Delsarte–Yudin bounds for 38 particles on the sphere S⁵ with the dome-shaped repulsion max(0, 1 − (r/1.4)²)²

N = 38 classical particles lie on the unit sphere in ℝ⁶, and r is the chord between two. The energy E sums max(0, 1 − (r/1.4)²)² over all 703 pairs, and E₀ is its minimum. Particles may coincide.

Bounds are rounded outwards (lower ones down, upper ones up). Gaps and the slack on the trial come from the printed bounds.

Write max(0, 1 − (r/1.4)²)² as f(t), with t = x·y = 1 − r²/2. The zonal polynomials of S⁵ are P₁ = t, P₂ = (6t² − 1)/5, P₃ = (8t³ − 3t)/5, P₄ = (80t⁴ − 48t² + 3)/35, P₅ = (24t⁵ − 20t³ + 3t)/7, … By the addition theorem, each structure factor S_k = 1 + (1/19) Σ_pairs P_k(t) is a sum of squares. For h = Σ c_k P_k,
E = 722 c₀ − 19 h(1) + Σ_pairs (f − h) + 19 Σ_(k≥1) c_k S_k,
so E₀ ≥ 722 c₀ − 19 h(1) if h ≤ f and c₁, c₂, … ≥ 0. Numerically f = 0.0799 + 0.283 P₁ + 0.414 P₂ + 0.280 P₃ + 0.0118 P₄ − 0.0993 P₅ − 0.0102 P₆ + 0.0627 P₇ + … The negative P₅ term rules out h = f.

Linear programs find h, and interval arithmetic proves h ≤ f. The dual optimum (uncertified) gives a particle w partners at each contact point t, and its first negative S_k shows the least degree worth trying next. Up to degree 1 nothing beats h = 0 noticeably.
degree | t (w) with w ≥ 0.01 | f(t) | lower bound | next S_k ≤ −0.002 (k ≤ 14) | seconds
2 | −1 (4.9), 0.12 (32.1) | 0, 0.01 | 6.4 | S₃ = −6.1 | 0.06
3 | −0.587 (10.5), 0.164 (25.4), 1 (1) | 0, 0.022, 1 | 29.77 | – | 0.04

The best of 300 descents puts the particles on 20 sites, to within r = 0.02: 18 sites holding 2 and 2 sites holding 1. Between sites t runs from −0.699 to 0.378. Its S_k start 0.0054, 0.032, 0.067, 1.8, 4.1, 1.7, 0.68. Its verified energy gives 29.77 ≤ E₀ ≤ 30.98. Random positions average 56.17, so the correlation energy (the amount that the upper bound saves) is 25.19. Relative to the correlation energy, the gap is 98% at degree 2 and 4.8% at 3.

A short certificate is exactly
h = 0.0675 + 0.271 P₁ + 0.393 P₂ + 0.268 P₃,
with h ≤ f proved on 12 subintervals. It has h(1) = 0.9995 against f(1) = 1, so E₀ ≥ 29.74. Its slack on the trial is 1.24. From unrounded values, the S_k supply 48.9% of that, including S₁ (2.2%), S₂ (19.1%) and S₃ (27.6%). The table shares out the rest, assigning the trial's pairs to the nearest local minimum of f − h.
t | P₁, P₂, P₃ | f | h | pairs | share of slack
−0.587 | −0.587, 0.213, 0.029 | 0 | −2×10⁻⁵ | 216 | 27.4%
0.163 | 0.163, −0.168, −0.091 | 0.0213 | 0.0212 | 469 | 23.0%
1 | 1, 1, 1 | 1.0000 | 0.9995 | 18 | 0.7%

The same h gives E₀ ≥ 0.03375N² − 0.49975N for every N.
N | lower | trial's sites × occupancy | upper
36 | 25.74 | 10×2 + 16×1 | 27.14
37 | 27.71 | 17×2 + 3×1 | 29.14
38 | 29.74 | 18×2 + 2×1 | 30.98
39 | 31.843 | 19×2 + 1×1 | 32.844
40 | 34.010 | 20×2 | 34.706

Must particles come close? If all pairs have r ≥ r₀, h ≤ f is only needed there, and degree 14 gives E ≥ 30.04 for r₀ = 0.3, E ≥ 30.36 for r₀ = 0.4 and E ≥ 31.21 for r₀ = 0.5. The last exceeds the upper bound, so every ground state has a pair with r < 0.5.